Temple's inequality by Wick ordering in two dimensions

(a) A particle in two dimensions has H = −∇² + V with V = x⁴/4 − x³y/4 + 2y⁴ + 4y² (ħ²/2m = 1). E₀ is its lowest energy. Enclose E₀ from the mean and variance of H in a Gaussian.
(b) As in (a), with V = x⁴/4 − x³y/4 + 2y⁴ + x² + 4y².
(c) As in (a), with V = x⁴/4 − x³y/4 + 2y⁴ + 4x² + 4y².

Bounds are rounded outwards (lower ones down, upper ones up), and energy variances are rounded up. Gaps and percentages come from the rounded numbers as printed.

(a) The ground state is unchanged by every reversal of coordinates that keeps V; let E₁ be the next such level. With V₀ = x² + 4y²,
  V − V₀ = (1/4)(x² − xy/2 − y² − 2)² + (7/4)(−xy/14 + y² − 2/7)² + (3/7)(xy − 2/3)² − 4/3
V₀'s first such excited state is the one that grows as x² times its Gaussian, at 1 + 2 + 2 + 2 = 7, so E₁ ≥ 7 − 4/3 = 17/3 = ρ. If E₁ ≥ ρ, then (H − E₀)(H − ρ) ≥ 0, so a state of mean energy η < ρ and variance σ² gives Temple's bounds η − σ²/(ρ − η) ≤ E₀ ≤ η.

If a Gaussian φ² gives x the variance α, the Wick powers :x²: = x² − α, :x³: = x³ − 3αx and :x⁴: = x⁴ − 6αx² + 3α² are orthogonal, with ⟨(:xⁿ:)²⟩ = n!αⁿ. Mixed powers are their products. In them, the constant term of Hφ/φ is η and the rest gives σ².

Take φ = e^(−x²/2 − 3y²/2), with variances (1/2, 1/6). Then
  Hφ/φ = x⁴/4 − x³y/4 + 2y⁴ − x² − 5y² + 4
    = (1/4):x⁴: − (1/4):x³y: + 2:y⁴: − (1/4):x²: − (3/8):xy: − 3:y²: + 145/48
  σ² = (1/4)²(3/2) + (1/4)²(1/8) + 2²(1/54) + (1/4)²(1/2) + (3/8)²(1/12) + 3²(1/18) ≤ 0.719
with 70% of that from :y²:. So η = 145/48 and E₀ ≥ 145/48 − 0.719/(17/3 − 145/48) > 2.749.

Take φ = e^(−x²/2 − 5y²/4), with variances (1/2, 1/5). Then
  Hφ/φ = x⁴/4 − x³y/4 + 2y⁴ − x² − 9y²/4 + 7/2
    = (1/4):x⁴: − (1/4):x³y: + 2:y⁴: − (1/4):x²: − (3/8):xy: + (3/20):y²: + 1191/400
  σ² = (1/4)²(3/2) + (1/4)²(3/20) + 2²(24/625) + (1/4)²(1/2) + (3/8)²(1/10) + (3/20)²(2/25) ≤ 0.304
with 51% of that from :y⁴:. So η = 1191/400 and E₀ ≥ 1191/400 − 0.304/(17/3 − 1191/400) > 2.864.

So 2.864 ≤ E₀ ≤ 2.978, a gap of 3.9% of the zero-point energy. Numerically (uncertified) E₀ ≈ 2.9485. On the same scale the lower bounds 2.749 and 2.864 miss it by 6.8% and 2.9%, and the upper bounds 3.021 and 2.978 by 2.5% and 1.0%.

(b) With V₀ = 9x²/4 + 4y²,
  V − V₀ = (1/4)(x² − xy/2 − y² − 5/2)² + (7/4)(−xy/14 + y² − 1/2)² + (3/7)(xy − 7/8)² + y²/2 − 149/64
V₀'s first such excited state is the one that grows as x² times its Gaussian, at 3/2 + 2 + 3 + 3 = 19/2, so E₁ ≥ 19/2 − 149/64 > 71/10 = ρ.

Take φ = e^(−x²/2 − 3y²/2), with variances (1/2, 1/6). Then
  Hφ/φ = x⁴/4 − x³y/4 + 2y⁴ − 5y² + 4
    = (1/4):x⁴: − (1/4):x³y: + 2:y⁴: + (3/4):x²: − (3/8):xy: − 3:y²: + 169/48
  σ² = (1/4)²(3/2) + (1/4)²(1/8) + 2²(1/54) + (3/4)²(1/2) + (3/8)²(1/12) + 3²(1/18) ≤ 0.969
with 52% of that from :y²:. So η = 169/48 and E₀ ≥ 169/48 − 0.969/(71/10 − 169/48) > 3.250.

Take φ = e^(−2x²/3 − 4y²/3), with variances (3/8, 3/16). Then
  Hφ/φ = x⁴/4 − x³y/4 + 2y⁴ − 7x²/9 − 28y²/9 + 4
    = (1/4):x⁴: − (1/4):x³y: + 2:y⁴: − (31/144):x²: − (9/32):xy: − (31/36):y²: + 881/256
  σ² = (1/4)²(243/512) + (1/4)²(243/4096) + 2²(243/8192) + (31/144)²(9/32) + (9/32)²(9/128) + (31/36)²(9/128) ≤ 0.223
with 53% of that from :y⁴:. So η = 881/256 and E₀ ≥ 881/256 − 0.223/(71/10 − 881/256) > 3.380.

So 3.380 ≤ E₀ ≤ 3.442, a gap of 1.8% of the zero-point energy. Numerically (uncertified) E₀ ≈ 3.4246. On the same scale the lower bounds 3.250 and 3.380 miss it by 5.1% and 1.3%, and the upper bounds 3.521 and 3.442 by 2.8% and 0.51%.

(c) With V₀ = 4x² + 4y²,
  V − V₀ = (1/4)(x² − xy/2 − 2y²)² + (y² − xy/4)² + 7x²y²/8
V₀'s first such excited state is the one that grows as x² times its Gaussian, at 2 + 2 + 4 + 4 = 12, so E₁ ≥ 12 = ρ.

Take φ = e^(−x² − 3y²/2), with variances (1/4, 1/6). Then
  Hφ/φ = x⁴/4 − x³y/4 + 2y⁴ − 5y² + 5
    = (1/4):x⁴: − (1/4):x³y: + 2:y⁴: + (3/8):x²: − (3/16):xy: − 3:y²: + 841/192
  σ² = (1/4)²(3/32) + (1/4)²(1/64) + 2²(1/54) + (3/8)²(1/8) + (3/16)²(1/24) + 3²(1/18) ≤ 0.6
with 83% of that from :y²:. So η = 841/192 and E₀ ≥ 841/192 − 0.6/(12 − 841/192) > 4.3014.

Take φ = e^(−21x²/20 − 5y²/4), with variances (5/21, 1/5). Then
  Hφ/φ = x⁴/4 − x³y/4 + 2y⁴ − 41x²/100 − 9y²/4 + 23/5
    = (1/4):x⁴: − (1/4):x³y: + 2:y⁴: − (37/700):x²: − (5/28):xy: + (3/20):y²: + 21241/4900
  σ² = (1/4)²(5000/64827) + (1/4)²(50/3087) + 2²(24/625) + (37/700)²(50/441) + (5/28)²(1/21) + (3/20)²(2/25) ≤ 0.164
with 94% of that from :y⁴:. So η = 21241/4900 and E₀ ≥ 21241/4900 − 0.164/(12 − 21241/4900) > 4.3135.

So 4.3135 ≤ E₀ ≤ 4.3349, a gap of 0.49% of the zero-point energy. Numerically (uncertified) E₀ ≈ 4.32817. On the same scale the lower bounds 4.3014 and 4.3135 miss it by 0.62% and 0.34%, and the upper bounds 4.3803 and 4.3349 by 1.2% and 0.16%.